A particle in a polyiamond of 36 triangles

▲A ▼B ▲C ▼D ▲E ▼F ▲G ··
▼H ▲I ▼J ▲K ▼L ▲M ▼N ··
▲O ▼P ▲Q ▼R ▲S ▼T ▲U ▼V
▼W ▲X ▼Y ▲Z ▼a ▲b ▼c ▲d
·· ▼e ▲f ▼g ▲h ▼i ▲j ··

These equilateral triangles of side 1 are joined along their common edges. Bound the lowest eigenvalue λ₁ of the continuum −∇² with hard walls. How much must be known about the higher levels?

Bounds are rounded outwards (lower ones down, upper ones up), and the tabulated levels μ are rounded down and Ritz values up. Gaps come from the printed bounds.

The area is 9√3, so Faber–Krahn gives λ₁ ≥ 1.165. Along the three lattice directions, chord lengths ℓ are at most (5, 5, 4) in K, Q, R, S, Y, Z and a; (5, 4, 4) in C, E, I, J, L, M, P and T; (4, 4, 4) in D. Each chord costs at least π²/ℓ², |∇ψ|² is 2/3 of the three squared derivatives' sum, and no triangle, listed or not, has a smaller Σ1/ℓ² than the first, so λ₁ ≥ (2π²/3)(1/25 + 1/25 + 1/16) ≥ 0.9376.

Crouzeix–Raviart functions are linear on each triangle and match only at edge midpoints. Their lowest level μ obeys μu = 16u − 4s, where s sums u over the other edges of an edge's two triangles. By Collatz–Wielandt, the largest s/u for any positive u on the 45 inner edges bounds μ from below:

edge | u | s | s/u ≤
AB | 10 | 12 + 23 = 35 | 3.500
AH | 12 | 10 + 33 = 43 | 3.584
BC | 23 | 10 + 27 + 48 = 85 | 3.696
CD | 27 | 23 + 48 + 28 = 99 | 3.667
CJ | 48 | 23 + 27 + 55 + 71 = 176 | 3.667
DE | 28 | 27 + 24 + 50 = 101 | 3.608
EF | 24 | 28 + 50 + 10 = 88 | 3.667
EL | 50 | 28 + 24 + 72 + 60 = 184 | 3.680
FG | 10 | 24 + 13 = 37 | 3.700
GN | 13 | 10 + 37 = 47 | 3.616
HI | 33 | 12 + 55 + 52 = 119 | 3.607
IJ | 55 | 48 + 33 + 52 + 71 = 204 | 3.710
IP | 52 | 33 + 55 + 37 + 68 = 193 | 3.712
JK | 71 | 48 + 55 + 72 + 86 = 261 | 3.677
KL | 72 | 50 + 71 + 86 + 60 = 267 | 3.709
KR | 86 | 71 + 72 + 86 + 90 = 319 | 3.710
LM | 60 | 50 + 72 + 37 + 63 = 222 | 3.700
MN | 37 | 13 + 60 + 63 = 136 | 3.676
MT | 63 | 60 + 37 + 79 + 57 = 233 | 3.699
OP | 37 | 52 + 17 + 68 = 137 | 3.703
OW | 17 | 37 + 26 = 63 | 3.706
PQ | 68 | 52 + 37 + 86 + 74 = 249 | 3.662
QR | 86 | 86 + 68 + 74 + 90 = 318 | 3.698
QY | 74 | 68 + 86 + 52 + 68 = 274 | 3.703
RS | 90 | 86 + 86 + 79 + 83 = 334 | 3.712
ST | 79 | 63 + 90 + 83 + 57 = 293 | 3.709
Sa | 83 | 90 + 79 + 73 + 66 = 308 | 3.711
TU | 57 | 63 + 79 + 27 + 42 = 211 | 3.702
UV | 27 | 57 + 42 = 99 | 3.667
Uc | 42 | 57 + 27 + 47 + 24 = 155 | 3.691
WX | 26 | 17 + 52 + 25 = 94 | 3.616
XY | 52 | 74 + 26 + 25 + 68 = 193 | 3.712
Xe | 25 | 26 + 52 + 14 = 92 | 3.680
YZ | 68 | 74 + 52 + 73 + 53 = 252 | 3.706
Za | 73 | 83 + 68 + 53 + 66 = 270 | 3.699
Zg | 53 | 68 + 73 + 26 + 28 = 195 | 3.680
ab | 66 | 83 + 73 + 47 + 42 = 245 | 3.713
bc | 47 | 42 + 66 + 42 + 24 = 174 | 3.703
bi | 42 | 66 + 47 + 24 + 18 = 155 | 3.691
cd | 24 | 42 + 47 = 89 | 3.709
ef | 14 | 25 + 26 = 51 | 3.643
fg | 26 | 53 + 14 + 28 = 95 | 3.654
gh | 28 | 53 + 26 + 24 = 103 | 3.679
hi | 24 | 42 + 28 + 18 = 88 | 3.667
ij | 18 | 42 + 24 = 66 | 3.667

So μ ≥ 16 − 4×245/66 = 38/33, from ab. Liu's bound 1/λ₁ ≤ 1/μ + (0.1893h)² allows for what such functions miss on triangles of side h. With h = 1 it gives λ₁ ≥ 1.105. From above, take a continuous piecewise linear ψ with these values on the lattice with h = 1/2, where dots lie on the wall:

     ·   ·   ·   ·   ·   ·   ·
   ·   3   5   6   6   5   3   ·
 ·   3   7  11  12  11   7   3   ·
   ·   6  12  16  16  13   6   ·
     ·  11  17  19  17  11   ·   ·   ·
   ·   8  15  20  20  16   9   3   ·
 ·   5  12  17  19  18  13   6   ·
   ·   6  12  16  16  13   8   3   ·
     ·   6  10  12  11   7   ·   ·   ·
       ·   4   6   6   5   2   ·
         ·   ·   ·   ·   ·   ·   ·

With Σψ² = 7004 and Σψψ′ = 19193 over neighbouring pairs, λ₁ ≤ 32(21012 − 19193)/(21012 + 19193) ≤ 1.448. On finer meshes, the same two methods give:

h | edges | μ | lower | upper | gap/upper | time
1/2 | 198 | 1.306 | 1.290 | 1.440 | 10% | 20 ms
1/4 | 828 | 1.3402 | 1.336 | 1.390 | 3.9% | 30 ms
1/8 | 3384 | 1.3534 | 1.352 | 1.373 | 1.5% | 0.1 s
1/16 | 13680 | 1.35866 | 1.3584 | 1.3662 | 0.57% | 1.3 s (also bounding λ₂ to λ₅)

The finest mesh also proves λ₂ ≥ ρ = 2.96. For a normalized trial state u of energy Λ < ρ and a field σ with div σ = −Λu, let η² = ∫|σ − ∇u|². Lehmann–Goerisch gives 1/λ₁ ≤ 1/Λ + ρη²/(Λ²(ρ − Λ)).

degree | triangles | η² | lower | upper Λ | gap/upper | time
2 | 144 | 0.014 | 1.346 | 1.3723 | 1.9% | 20 ms
4 | 144 | 0.00355 | 1.3579 | 1.3645 | 0.48% | 40 ms
2 | 240, graded | 0.00194 | 1.3603 | 1.36398 | 0.27% | 30 ms
4 | 336, graded | 1.7×10⁻⁵ | 1.362259 | 1.3622911 | 0.0024% | 70 ms

Keep degree 4 without grading, whose lowest Ritz values are 1.3645, 2.974, 3.808 and 5.455. With n states, ρ must bound level n + 1 and exceed the n-th of these.

n | source of ρ | ρ | λ₁ ≥ | gap/1.3645
1 | two equal discs (Krahn–Szegő) | 2.33 | 1.3559 | 0.63%
1 | h = 1/2 | 2.81 | 1.3576 | 0.51%
1 | h = 1/4 | 2.92 | 1.3578 | 0.49%
1 | h = 1/16 | 2.96 | 1.3579 | 0.48%
2 | h = 1/16 | 3.78 | 1.3589 | 0.41%
4 | h = 1/16 | 5.61 | 1.3597 | 0.35%